Quenched free energy of a disordered hard-core gas on a ladder

No two neighbouring sites of an infinite two-leg ladder may both be occupied. A step adds a rung, with weight u for a particle on the first leg, v for one on the second, or w if it is empty. Steps are independently of type A with v = 6, B with v = 4 or C with v = 2, with probabilities 1/2, 1/4 and 1/4, and u = 1 and w = 2 throughout. Bound γ = lim ⟨ln Z⟩/N = −βf per step.

Bounds are rounded outwards (lower ones down, upper ones up), and the gaps between them come from the printed numbers.

The state is the last rung, 00, 10 or 01. From the old state (row) to the new (column), the transfer matrices are A = [2 1 6; 2 0 6; 2 1 0], B = [2 1 4; 2 0 4; 2 1 0] and C = [2 1 2; 2 0 2; 2 1 0].

By Jensen, averaging Z itself bounds γ from above: (1/2)A + (1/4)B + (1/4)C = [4 2 9; 4 0 9; 4 2 0]/2 has the characteristic polynomial 2λ³ − 4λ² − 31λ − 18 and top eigenvalue 5.2672, so γ ≤ 1.6615. Multiplying each type's matrix by some c > 0 only adds ⟨ln c⟩ to γ, but can improve this annealed bound (Morita). Annealing shifts the types' frequencies to 0.554, 0.241 and 0.205, and c = (6, 7, 8) counters that. It gives [54 27 116; 54 0 116; 54 27 0]/4, with eigenvalue 35.0235, and subtracting (1/2) ln 6 + (1/4) ln 7 + (1/4) ln 8 leaves γ ≤ 1.6539. Such weights on runs of 2 and 3 steps give 1.653580 and 1.653547. From below, ln Z is convex in the entries' logarithms, so each entry may be replaced by its geometric mean: [2 1 4.11953; 2 0 4.11953; 2 1 0] has eigenvalue 5.11923, and γ ≥ 1.6330.

End the product of matrices with the column e = (4, 3, 2), which doesn't change γ. A step M after the k steps W multiplies Z by a weighted mean of the ratios of WMe's components to We's, whatever came earlier. So the mean logarithms of the least and greatest ratio bound γ.
k = 0: Ae = (23, 20, 11): 11/2 to 20/3; Be = (19, 16, 11): 19/4 to 11/2; Ce = (15, 12, 11): 15/4 to 11/2. So (1/2) ln(11/2) + (1/4) ln(19/4) + (1/4) ln(15/4) ≤ γ ≤ (1/2) ln(20/3) + (1/2) ln(11/2), or 1.572 ≤ γ ≤ 1.801.
k = 1: AAe = (132, 112, 66): 28/5 to 6; ABe = (120, 104, 54): 54/11 to 120/23; ACe = (108, 96, 42): 42/11 to 24/5; BAe = (110, 90, 66): 45/8 to 6; BBe = (98, 82, 54): 54/11 to 98/19; BCe = (86, 74, 42): 42/11 to 37/8; CAe = (88, 68, 66): 17/3 to 6; CBe = (76, 60, 54): 54/11 to 76/15; CCe = (64, 52, 42): 42/11 to 13/3. So 1.596 ≤ γ ≤ 1.690.
k = 2: AAAe = (772, 660, 376): 188/33 to 165/28; AABe = (668, 564, 344): 141/28 to 172/33; AACe = (564, 468, 312): 117/28 to 52/11; ABAe = (706, 616, 310): 155/27 to 77/13; ABBe = (602, 520, 278): 5 to 139/27; ABCe = (498, 424, 246): 53/13 to 41/9; ACAe = (640, 572, 244): 122/21 to 143/24; ACBe = (536, 476, 212): 119/24 to 106/21; ACCe = (432, 380, 180): 95/24 to 30/7; BAAe = (640, 528, 376): 188/33 to 88/15; BABe = (560, 456, 344): 76/15 to 172/33; BACe = (480, 384, 312): 64/15 to 52/11; BBAe = (574, 484, 310): 155/27 to 242/41; BBBe = (494, 412, 278): 206/41 to 139/27; BBCe = (414, 340, 246): 170/41 to 41/9; BCAe = (508, 440, 244): 122/21 to 220/37; BCBe = (428, 368, 212): 184/37 to 106/21; BCCe = (348, 296, 180): 4 to 30/7; CAAe = (508, 396, 376): 188/33 to 99/17; CABe = (452, 348, 344): 87/17 to 172/33; CACe = (396, 300, 312): 75/17 to 52/11; CBAe = (442, 352, 310): 155/27 to 88/15; CBBe = (386, 304, 278): 76/15 to 139/27; CBCe = (330, 256, 246): 64/15 to 41/9; CCAe = (376, 308, 244): 122/21 to 77/13; CCBe = (320, 260, 212): 5 to 106/21; CCCe = (264, 212, 180): 53/13 to 30/7. So 1.633 ≤ γ ≤ 1.678.

Gaps are relative to the plain annealed bound's excess over the last row's midpoint, 0.0080.
k | sequences | γ ≥ | γ ≤ | gap | time
2 | 27 | 1.633 | 1.678 | 563% | <0.01 s
3 | 81 | 1.642 | 1.663 | 263% | <0.01 s
4 | 243 | 1.6489 | 1.6587 | 123% | <0.01 s
5 | 729 | 1.6511 | 1.6557 | 58% | <0.01 s
6 | 2,187 | 1.6525 | 1.6547 | 28% | 0.02 s
7 | 6,561 | 1.6529 | 1.6541 | 15% | 0.04 s
8 | 19,683 | 1.65331 | 1.65380 | 6.1% | 0.1 s
10 | 177,147 | 1.65348 | 1.65360 | 1.5% | 1 s

The periodic chain ABCA = [316 128 636; 272 112 528; 148 56 348] grows at 1.6521 per step, below γ. Long pure stretches, with eigenvalues 5.8029, 5.0715 and 4.1563, give 1.6412, below γ.